Three lower bounds compared for a hindered plane rotor

(a) A plane rotor has H = −d²/dθ² + V with V = −(1/5) cos θ, on 2π-periodic functions and in units of its rotational constant. E₀ is its lowest energy among states odd in θ. Bound E₀ by a solvable potential, by a factorization and by Temple's inequality.
(b) As in (a), with V = −cos θ.

Bounds are rounded outwards (lower ones down, upper ones up), and energy variances are rounded up. Gaps, percentages and ratios of misses come from the rounded numbers as printed.

(a) Writing ψ = f(θ) sin θ turns H into −∇² + V on f, where ∇²f = f″ + 2f′ cot θ, with weight sin²θ, and V gains the constant 1. With c = cos θ ∈ [−1, 1] and the constant 1 included, V = 1 − c/5.

Without V, level n is n(n + 2). Since
  V − 4/5 = 1/5 − c/5 = (1/5)(1 − c) ≥ 0
min–max gives E₀ ≥ 4/5.

For real W(θ), integrating ‖f′ + Wf‖² by parts gives H = A†A + U, with A = d/dθ + W and U = V + div W − W², where div W = W′ + 2W cot θ. As A†A ≥ 0, E₀ ≥ inf U, and a number lies under U if the difference can be written with no negative term. With W = a sin θ, U = a²c² + (3a − 1/5)c + 1 − a², and inf U is largest near a = 0.0665. For W = (1/15) sin θ,
  div W = c/5 and W² = 1/225 − c²/225
  U = c²/225 + 224/225
  U − 224/225 = c²/225 ≥ 0
so E₀ ≥ 224/225 > 0.9955555.

Let E₁ be the next level in this sector. Without V, level n is n(n + 2). Since
  V − 4/5 = 1/5 − c/5 = (1/5)(1 − c) ≥ 0
min–max gives E₁ ≥ 3 + 4/5 = 19/5. If E₁ ≥ ρ, then (H − E₀)(H − ρ) ≥ 0, so a state of mean energy η < ρ and variance σ² gives Temple's bounds η − σ²/(ρ − η) ≤ E₀ ≤ η.

For f = 1 + c/15, (H − 1)f = −c²/75. Averaging over the normalized measure, ⟨cⁿ⁺²⟩/⟨cⁿ⟩ = (n + 1)/(n + 4) and odd moments vanish, so ⟨c²⟩ = 1/4 and ⟨c⁴⟩ = 1/8. Then
  ‖f‖² = ⟨c²/225 + 2c/15 + 1⟩ = 1/900 + 1 = 901/900
  (f, (H − 1)f) = ⟨−c³/1125 − c²/75⟩ = −1/300
  ‖(H − 1)f‖² = ⟨c⁴/5625⟩ = 1/45000
so η = 1 + (−1/300)/(901/900) = 898/901 and σ² = (1/45000)/(901/900) − (3/901)² < 0.0000112. Thus E₀ ≥ 898/901 − 0.0000112/(19/5 − 898/901) > 0.9966663.

So 0.9966663 ≤ E₀ ≤ 0.9966704, a gap of 0.00034% of the height above the bottom of the well (1.20). Numerically (uncertified) E₀ ≈ 0.99666898. On the same scale the lower bounds 0.8000000, 0.9955555 and 0.9966663 miss it by 16%, 0.093% and 0.00022%, and the upper by 0.00012%.

(b) With c = cos θ ∈ [−1, 1] and the constant 1 included, V = 1 − c.

Without V, level n is n(n + 2). Since
  V = 1 − c ≥ 0
min–max gives E₀ ≥ 0.

With W = a sin θ, U = a²c² + (3a − 1)c + 1 − a², and inf U is largest near a = 0.319. For W = (1/3) sin θ,
  div W = c and W² = 1/9 − c²/9
  U = c²/9 + 8/9
  U − 8/9 = c²/9 ≥ 0
so E₀ ≥ 8/9 > 0.8888888.

Without V, level n is n(n + 2). Since
  V = 1 − c ≥ 0
min–max gives E₁ ≥ 3.

For f = 1 + c/3 + c²/24, (H − 1)f = −c³/24 − 1/12. Averaging over the normalized measure, ⟨cⁿ⁺²⟩/⟨cⁿ⟩ = (n + 1)/(n + 4) and odd moments vanish, so ⟨c²⟩ = 1/4, ⟨c⁴⟩ = 1/8 and ⟨c⁶⟩ = 5/64. Then
  ‖f‖² = ⟨c⁴/576 + c³/36 + 7c²/36 + 2c/3 + 1⟩ = 1/4608 + 7/144 + 1 = 537/512
  (f, (H − 1)f) = ⟨−c⁵/576 − c⁴/72 − c³/24 − c²/288 − c/36 − 1/12⟩ = −1/576 − 1/1152 − 1/12 = −11/128
  ‖(H − 1)f‖² = ⟨c⁶/576 + c³/144 + 1/144⟩ = 5/36864 + 1/144 = 29/4096
so η = 1 + (−11/128)/(537/512) = 493/537 and σ² = (29/4096)/(537/512) − (44/537)² < 0.0000369. Thus E₀ ≥ 493/537 − 0.0000369/(3 − 493/537) > 0.9180455.

So 0.9180455 ≤ E₀ ≤ 0.9180634, a gap of 0.00093% of the height above the bottom of the well (1.92). Numerically (uncertified) E₀ ≈ 0.91805818. On the same scale the lower bounds 0.0000000, 0.8888888 and 0.9180455 miss it by 48%, 1.5% and 0.00066%, and the upper by 0.00027%. Here Temple's inequality comes 0.02916938/0.00001268 ≈ 2300 times closer than the factorization.